A sum of squares for a cluster–Ising model on an infinite chain of period two

Each site has a spin ½ with Pauli matrices X, Y, Z, and a string is a product of these. H is the sum of h over all shifts of the site numbers by multiples of 2. Enclose the ground-state energy per cell, e₀, for
  (a) h = −Z₂X₃Z₄ − 3Z₁X₂Z₃ + 2Z₁Z₂ + 2Z₂Z₃
  (b) h = −Z₂X₃Z₄ − 2Z₁X₂Z₃ + 4Z₁Z₂ + 4Z₂Z₃
  (c) h = −Z₂X₃Z₄ − Z₁X₂Z₃ − X₁X₂ − 4X₂X₃

Bounds are rounded outwards (lower ones down, upper ones up). Unless stated otherwise, percentages come from the rounded numbers as printed.

(a) Giving each term its own lowest eigenvalue, e₀ ≥ −8. The aim is to write the energy as a constant plus squares A†A, whose means cannot be negative. H is unchanged by shifts. Average the ground state over them, and write ≃ between operators that then have equal means. In A†A, two strings with real coefficients leave a cross term only if they commute, and a relative factor i reverses that. Take
  A₁ = 7 − 3Z₂X₃Z₄ + 2Z₃Z₄ − 4Z₃Z₅ + Z₃X₅Z₆ − 2Z₁Y₂Y₃Z₄
    A₁² = 83 − 42Z₂X₃Z₄ + 28Z₃Z₄ − 56Z₃Z₅ + 14Z₃X₅Z₆ − 28Z₁Y₂Y₃Z₄ + 12Z₁X₂Z₃ − 16Z₄Z₅ + 4Z₄X₅Z₆ ≃ 83 − 38Z₂X₃Z₄ + 28Z₁Z₂ − 56Z₁Z₃ + 14Z₁X₃Z₄ − 28Z₁Y₂Y₃Z₄ + 12Z₁X₂Z₃ − 16Z₂Z₃
  A₂ = 9 − Z₂X₃Z₄ − 6Z₁X₂Z₃ + 3Z₁Z₂ + 4Z₂Z₃
    A₂² = 143 − 18Z₂X₃Z₄ − 108Z₁X₂Z₃ + 54Z₁Z₂ + 72Z₂Z₃ + 12Z₁Y₂Y₃Z₄ − 6Z₁X₃Z₄ + 24Z₁Z₃
Let W = 3A₁² + 7A₂², and compare it with the energy term by term:
operator | coefficient in W | in 240h
Z₂X₃Z₄ | 3·(−38) + 7·(−18) = −240 | −240
Z₁X₂Z₃ | 3·12 + 7·(−108) = −720 | −720
Z₁Z₂ | 3·28 + 7·54 = 462 | 480
Z₂Z₃ | 3·(−16) + 7·72 = 456 | 480
Z₁Z₃ | 3·(−56) + 7·24 = 0 | 0
Z₁X₃Z₄ | 3·14 + 7·(−6) = 0 | 0
Z₁Y₂Y₃Z₄ | 3·(−28) + 7·12 = 0 | 0
1 | 3·83 + 7·143 = 1250 | 0
So 240h ≃ W − 1250 + 18Z₁Z₂ + 24Z₂Z₃. As ⟨W⟩ ≥ 0 and no string's mean exceeds 1 in size, e₀ ≥ (−1250 − 18 − 24)/240 = −323/60 ≥ −5.3834.

For an upper bound, start from the uniform mixture with Z₁Z₂ = Z₂Z₃ = −1, repeated every two sites. With c = cos θ and s = sin θ, U = exp(iθG/2) has U†PU = cP + i·sPG if P anticommutes with G. Apply U, with all its repeats, in turn for
  G = Z₁Y₂, c₁ = 4/5, s₁ = 3/5
  G = Y₁Z₂, c₂ = 40/41, s₂ = 9/41
Only products of the fixed strings have nonzero means in the starting state, so ⟨Z₂X₃Z₄⟩ = c₁s₂ = 36/205, ⟨Z₁X₂Z₃⟩ = s₁c₂ = 24/41, ⟨Z₁Z₂⟩ = ⟨Z₂Z₃⟩ = −c₁c₂ = −32/41. This gives ⟨h⟩ = −36/205 − 3·(24/41) + 2·(−32/41) + 2·(−32/41) = −1036/205 ≤ −5.0536.

Hence −5.3834 ≤ e₀ ≤ −5.0536, a gap of 6.5% of the trial energy's depth below the spectrum's mean (at 0). A ring of 12 sites gives −5.203 (uncertified). Of the unrounded lower bound's slack in that ring, in shares rounded to add up, the squares in turn hold 55%, 16%, and the leftover terms 29%.

(b) Term by term, e₀ ≥ −11. Average as before. Take
  A₁ = 3 − Z₂X₃Z₄ + 2Z₂Z₃ − Z₁Z₃
    A₁² = 15 − 6Z₂X₃Z₄ + 12Z₂Z₃ − 6Z₁Z₃ − 4Z₁Z₂
  A₂ = 10 − 3Z₁X₂Z₃ + 7Z₁Z₂ + 3Z₂Z₃
    A₂² = 167 − 60Z₁X₂Z₃ + 140Z₁Z₂ + 60Z₂Z₃ + 42Z₁Z₃
Let W = 5A₁² + A₂²:
operator | in W | in 30h
Z₂X₃Z₄ | 5·(−6) = −30 | −30
Z₁X₂Z₃ | −60 | −60
Z₁Z₂ | 5·(−4) + 140 = 120 | 120
Z₂Z₃ | 5·12 + 60 = 120 | 120
Z₁Z₃ | 5·(−6) + 42 = 12 | 0
1 | 5·15 + 167 = 242 | 0
So 30h ≃ W − 242 − 12Z₁Z₃. Thus e₀ ≥ (−242 − 12)/30 = −127/15 ≥ −8.4667.

For an upper bound, take the state (unnormalized, with Z = 1 on ↑), repeated every two sites:
  7|↓↑⟩ + |↓↓⟩ on sites 1 and 2, with ⟨Z₁⟩ = −1, ⟨Z₂⟩ = 24/25, ⟨X₁Z₂⟩ = 0, ⟨Z₁X₂⟩ = −7/25, ⟨Z₁Z₂⟩ = −24/25
A term's mean is the product of its parts' means in the blocks. This gives ⟨h⟩ = −2·(−7/25)·(−1) + 4·(−24/25) + 4·(24/25)·(−1) = −8.24.

Hence −8.4667 ≤ e₀ ≤ −8.24, a gap of 2.8% of the trial energy's depth below the spectrum's mean (at 0). A ring of 12 sites gives −8.312. The squares hold 68%, 27%, and the leftover terms 5%.

(c) Term by term, e₀ ≥ −7. Average as before. Take
  A₁ = 4 − 4X₁X₃ − Z₃Y₄Y₅Z₆
    A₁² = 33 − 32X₁X₃ − 8Z₃Y₄Y₅Z₆ ≃ 33 − 32X₁X₃ − 8Z₁Y₂Y₃Z₄
  A₂ = 5 − Z₂X₃Z₄ − Z₁X₂Z₃ − X₁X₂ − 4X₂X₃
    A₂² = 44 − 10Z₂X₃Z₄ − 10Z₁X₂Z₃ − 10X₁X₂ − 40X₂X₃ + 2Z₁Y₂Y₃Z₄ + 8X₁X₃
Let W = A₁² + 4A₂²:
operator | in W | in 40h
Z₂X₃Z₄ | 4·(−10) = −40 | −40
Z₁X₂Z₃ | 4·(−10) = −40 | −40
X₁X₂ | 4·(−10) = −40 | −40
X₂X₃ | 4·(−40) = −160 | −160
X₁X₃ | −32 + 4·8 = 0 | 0
Z₁Y₂Y₃Z₄ | −8 + 4·2 = 0 | 0
1 | 33 + 4·44 = 209 | 0
So 40h ≃ W − 209. As ⟨W⟩ ≥ 0, e₀ ≥ −5.225.

For an upper bound, take the uniform mixture with X₁X₂ = X₂X₃ = 1, repeated every two sites. Only products of the fixed strings have nonzero means, so ⟨Z₂X₃Z₄⟩ = ⟨Z₁X₂Z₃⟩ = 0. This gives ⟨h⟩ = −1 − 4 = −5.

Hence −5.225 ≤ e₀ ≤ −5, a gap of 4.5% of the trial energy's depth below the spectrum's mean (at 0). A ring of 12 sites gives −5.103. The squares hold 26%, 74%.